A donor in a parabolic dot and a magnetic field

The confinement has ω_x = 0.25, ω_y = 0.25 and ω_z = 0.25, and B = 3 lies along z. In effective atomic units and without spin, H = ½(p + A)² + 0.03125x² + 0.03125y² + 0.03125z² − 1/r, with A = (−1.5y, 1.5x, 0). Enclose E, the lowest level with L_z = m = 0 and odd parity under z → −z, in the 3D continuum.

Bounds, including intermediate ones, are rounded outwards (lower ones down, upper ones up). Gaps and percentages come from the printed numbers.

In this sector H = H₀ − 1/r with H₀ = ½p² + (37/32)ρ² + 0.03125z², where ρ² = x² + y². Its transverse frequency is 1.521. Its spectrum in the sector starts at E₀ = 1.521 + 1.5·0.25 ≈ 1.896.

Dropping the harmonic terms leaves the Coulomb level n = 2, so E ≥ −1/8. By the diamagnetic inequality in the half-space z > 0, 0.13(p + A)² − 1/r ≥ −0.125/0.26. The rest of H is at least 1.4532, so E ≥ 0.9724. Giving 0.16p² to the attraction puts its level n = 2 at −0.125/0.32. Then H₀ − 0.16p² starts at 1.8957·√0.68 ≥ 1.5632. Together, E ≥ 1.1725. From above, the trial function r e^(−λr) with nℓ = 2p has ⟨H⟩ = 0.5λ² − 0.5λ + (231/64)/λ², and λ = 1.8 gives E ≤ 1.8341.

To prove E ≥ ε, show that H − ε has no negative eigenvalue. For a share t of the kinetic energy, write H − ε = [t(p² + λ²)/2 − 1/r] + W. The bracket is diagonal in the Sturmians, which are Coulomb functions with the common exponent λ and ⟨1/r⟩ = 1. Its entries are tλn − 1, with n = radial nodes + ℓ + 1, so only the first few are negative. If W ≥ 0, then W ≥ WP(PWP)⁻¹PW for any projector P (Aronszajn), and with P on a few Sturmians that leaves a finite matrix. For one function φ, with w = ⟨s, Wφ⟩ on each Sturmian s, the determinant changes sign, so that one negative eigenvalue is lifted, if ⟨φ, Wφ⟩ + Σw²/(tλn − 1) < 0. Sturmians left out of a table have w = 0.

Take t = 0.21, λ = 2 and ε = 1.26. Then H₀ − 0.105p² starts at 1.8957·√0.79 ≥ 1.6849. That is at least ε + tλ²/2 = 1.68, so W ≥ 0. For the single Sturmian φ with nℓ = 2p,
  Wφ = [3.16/r − 3.26 + (37/32)ρ² + 0.03125z²]φ.
The table has each operator's element between s and φ at λ = 1. By scaling, w is their sum with the weights −3.26/2 = −1.63, 1.15625/2³ ≈ 0.14453 and 0.03125/2³ ≈ 0.0039063, plus 3.16 for s = φ.
s (nℓ) | overlap | ρ² | z² | w | tλn − 1 | w²/(tλn − 1)
2p | 2 | 6 | 9 | 0.8023 | −0.16 | −4.023
3p | −1 | −9 | −27/2 | 0.2765 | 0.26 | 0.2940
4p | 0 | 9√10/5 | 27√10/10 | 0.8560 | 0.68 | 1.078
4f | 0 | −12√10/5 | 12√10/5 | −1.067 | 0.68 | 1.674
5p | 0 | −3√5/5 | −9√5/10 | −0.2018 | 1.1 | 0.03702
5f | 0 | 6√5/5 | −6√5/5 | 0.3773 | 1.1 | 0.1294
The last column and ⟨φ, Wφ⟩ = 0.8023 add up to −0.0083 < 0. That lifts the bracket's only negative entry, so E ≥ 1.26.

A mixture φ = Σ c·s does better, at t = 0.19, λ = 2 and ε = 1.296. Then H₀ − 0.095p² starts at 1.8957·√0.81 ≥ 1.7061. That covers ε + tλ²/2 = 1.676. With ⟨X⟩ for ⟨s, Xφ⟩ at λ = 2,
  w = ⟨s, Wφ⟩ = 1.62·n·c − 3.296⟨1⟩ + 1.15625⟨ρ²⟩ + 0.03125⟨z²⟩.
s (nℓ) | c | ⟨1⟩ | ⟨ρ²⟩ | ⟨z²⟩ | w | tλn − 1 | w²/(tλn − 1)
2p | 20 | 21.500 | 14.441 | 27.939 | 11.507 | −0.24 | −551.71
3p | −3 | −12.919 | −19.618 | −41.345 | 4.0257 | 0.14 | 115.76
4p | −2 | −1.62829 | 6.73657 | 18.0208 | 0.75915 | 0.52 | 1.11
4f | 3 | 5.2929 | −9.4224 | 31.240 | −7.9238 | 0.52 | 120.74
5p | 0 | 2.12132 | 5.38238 | 10.9137 | −0.42744 | 0.9 | 0.203
5f | 1 | 0.37868 | −1.6663 | −6.0059 | 4.7375 | 0.9 | 24.938
6p | 0 | 0 | −4.1070 | −13.612 | −5.1741 | 1.28 | 20.915
6f | 0 | −1.06066 | 1.50366 | −12.4710 | 4.8448 | 1.28 | 18.338
6h | 0 | 0 | −5.2071 | 5.2071 | −5.8580 | 1.28 | 26.810
7p | 0 | 0 | 0.093374 | 4.3437 | 0.24370 | 1.66 | 0.0358
7f | 0 | 0 | 2.4194 | 7.5709 | 3.0340 | 1.66 | 5.5453
7h | 0 | 0 | −4.1036 | 4.1036 | −4.6166 | 1.66 | 12.839
8p | 0 | 0 | 0.32937 | −0.32937 | 0.37054 | 2.04 | 0.0673
8f | 0 | 0 | −1.1775 | −1.2310 | −1.4000 | 2.04 | 0.961
8h | 0 | 0 | 2.1992 | −2.1992 | 2.4741 | 2.04 | 3.0006
Here Σ cw = 197.5 and the last column sums to −200.4. Their total is negative, so E ≥ 1.296.

Now P takes all Sturmians with n ≤ N. The upper bound is Rayleigh–Ritz's in the same shells, with its own λ, and both are checked in interval arithmetic.
N | functions | λ | t | lower | upper | gap/binding | seconds, given λ
2 | 1 | 2.1 | 0.196 | 1.261 | 1.84 | 1.0 | 0.01
3 | 2 | 2.8 | 0.127 | 1.264 | 1.71 | 0.79 | 0.01
4 | 4 | 2.3 | 0.161 | 1.310 | 1.45 | 0.25 | 0.01
6 | 9 | 2.3 | 0.157 | 1.322 | 1.360 | 0.068 | 0.01
8 | 16 | 3 | 0.103 | 1.3313 | 1.3416 | 0.018 | 0.01
11 | 30 | 3 | 0.1027 | 1.33335 | 1.3348 | 0.0026 | 0.02
15 | 56 | 3 | 0.1026 | 1.333604 | 1.333705 | 1.8e-4 | 0.03
21 | 110 | 4 | 0.0627 | 1.3336558 | 1.33365793 | 3.8e-6 | 0.07
29 | 210 | 4 | 0.062 | 1.3336575973 | 1.3336576051 | 1.4e-8 | 0.06
With E₀ ≈ 1.89569063257, the binding energy obeys 0.5620330274 ≤ E₀ − E ≤ 0.5620330353, and relative gaps use its lower end. The earlier lower bounds fall short of the best upper one by 260% (free atom), 64% (diamagnetic inequality), 29% (shared kinetic energy), 13% (one-function projection) and 6.7% (mixture).

Keeping only the lowest angular momenta, at N = 15 and the same λ, with t searched afresh:
max ℓ | its weight in ψ at N = 29 (uncertified) | lower | upper
1 | 0.8007 | 1.274 | 1.67
3 | 0.1651 | 1.322 | 1.414
5 | 0.0285 | 1.3310 | 1.354
7 | 0.0048 | 1.33307 | 1.3385
9 | 7.9e-4 | 1.33356 | 1.3348

The best Ritz function's moments (uncertified), with the first trial's in brackets, are ⟨1/r⟩ ≈ 0.643 (0.900), ⟨ρ²⟩ ≈ 0.624 (0.926) and ⟨z²⟩ ≈ 3.40 (1.39).

Other levels, bounded the same way:
sector | level | lower | upper | level − E ≥ | ≤
m = 0, even in z | 1 | 0.36615 | 0.36618 | −0.96751 | −0.96747
m = −1, even in z | 1 | 0.86334 | 0.86335 | −0.47032 | −0.47030
m = −1, odd in z | 1 | 1.43298 | 1.43300 | 0.09932 | 0.09935

Varying B:
B | E₀ | binding at least | at most
1.05 | 0.9565 | 0.48448 | 0.48449
2.1 | 1.454 | 0.53474 | 0.53475
3 | 1.896 | 0.56203 | 0.56204
4.2 | 2.490 | 0.58741 | 0.58743